Slowest relaxation of a stirred mixture of 4 species

N particles react by
A + B ⇌ A + D, k = 1 forward, 1 back
A + C ⇌ 2B, k = 1 forward, 2 back
A + D ⇌ 2C, k = 1 forward, 2 back
2B ⇌ 2C, k = 1 forward, 1 back
2B ⇌ C + D, k = 1 forward, 1 back
B + C ⇌ 2D, k = 1 forward, 1 back
at rates k·nn′/N, or k·n(n − 1)/N for like reactants. Bound the master equation's least nonzero decay rate Δ, over all compositions, as N → ∞.

All bounds are rounded outwards (lower ones down, upper ones up). The percentage width comes from the printed bounds.

Write dp/dt = −Hp/N. Detailed balance holds at A:B:C:D = 2:1:1:1, so H is similar to a sum of positive terms hᵢⱼ, one for each pair of particles. Two particles: H = [[1,0,−1,0,0,0], [0,1,0,−4,0,0], [−1,0,2,0,−4,0], [0,−1,0,8,−2,−1], [0,0,−1,−2,6,0], [0,0,0,−2,0,1]] on AB,AC,AD,BB,CC,CD; H = [[1,−2], [−1,2]] on BC,DD; and H = 0 on any other pair. So a pair term has norm at most 9.87.

Upper bounds. The fractions obey a′ = −ac − ad + 2b² + 2c², b′ = −ab + 2ac + ad − 8b² − bc + 2c² + 2cd + d², c′ = −ac + 2ad + 5b² − bc − 6c² − cd + d², d′ = ab − 2ad + b² + 2bc + 2c² − cd − 2d². Near an equilibrium, linear observables are eigenfunctions up to an error of order 1/√N, so each nonzero eigenvalue x of the linearized dynamics is at least Δ. Among the species present, its matrix is minus the Jacobian. For absent species it is instead minus the rate matrix of one such particle in that background, which counts as lost when a reaction leaves two of them. For example, by composition A:B:C:D,
1:0:0:0 has [[0,0,0,0], [0,1,0,−1], [0,0,1,0], [0,−1,0,2]], x(x − 1)(x² − 3x + 1) = 0, so Δ ≤ (3 − √5)/2 ≤ 0.3820.
2:1:1:1 has [[2,−4,−2,2], [−2,19,−9,−6], [−1,−9,16,−5], [1,−6,−5,9]]/5, x(25x³ − 230x² + 553x − 208) = 0, so Δ ≤ 0.4596.

Lower bounds. H² sums products of pair terms that coincide (≥ 0), share one particle (T) or are disjoint (R ≥ 0). If T + tR ≥ κH for n particles and some fixed t, averaging over the n-subsets of N particles gives T + tR(n − 3)/(N − 3) ≥ κH(N − 2)/(n − 2). For large N the left side is at most H², so Δ ≥ κ/(n − 2).

Lower bounds on Δ as n grows. Knabe's version uses only the n-particle gap ε and the pair term's norm, and the other columns are κ/(n − 2):
n | largest matrix | gap ε of H ≥ | Knabe (ε − 9.87)/(n − 2) | t = 0 | t = 1 | t = 100 | seconds
3 | 19 | 0.3777 | none | fails (≈ −4.1) | fails (≈ −4.1) | fails (≈ −4.1) | 0.02
4 | 34 | 0.72 | none | fails (≈ −1.8) | fails (≈ −1.1) | fails (≈ −0.15) | 0.02
5 | 55 | 1.01 | none | fails (≈ −0.92) | fails (≈ −0.68) | 0.116 | 0.03
7 | 119 | 1.617 | none | fails (≈ −0.57) | fails (≈ −0.32) | 0.285 | 0.06
10 | 285 | 2.655 | none | fails (≈ −0.34) | fails (≈ −0.075) | 0.362 | 0.3

So 0.362 ≤ Δ ≤ 0.3820, a width of 5.2% of the upper bound. A worst state (uncertified) at n = 10, t = 100 has mean composition 86:8:2:4%, against 100:0:0:0% for the best equilibrium above.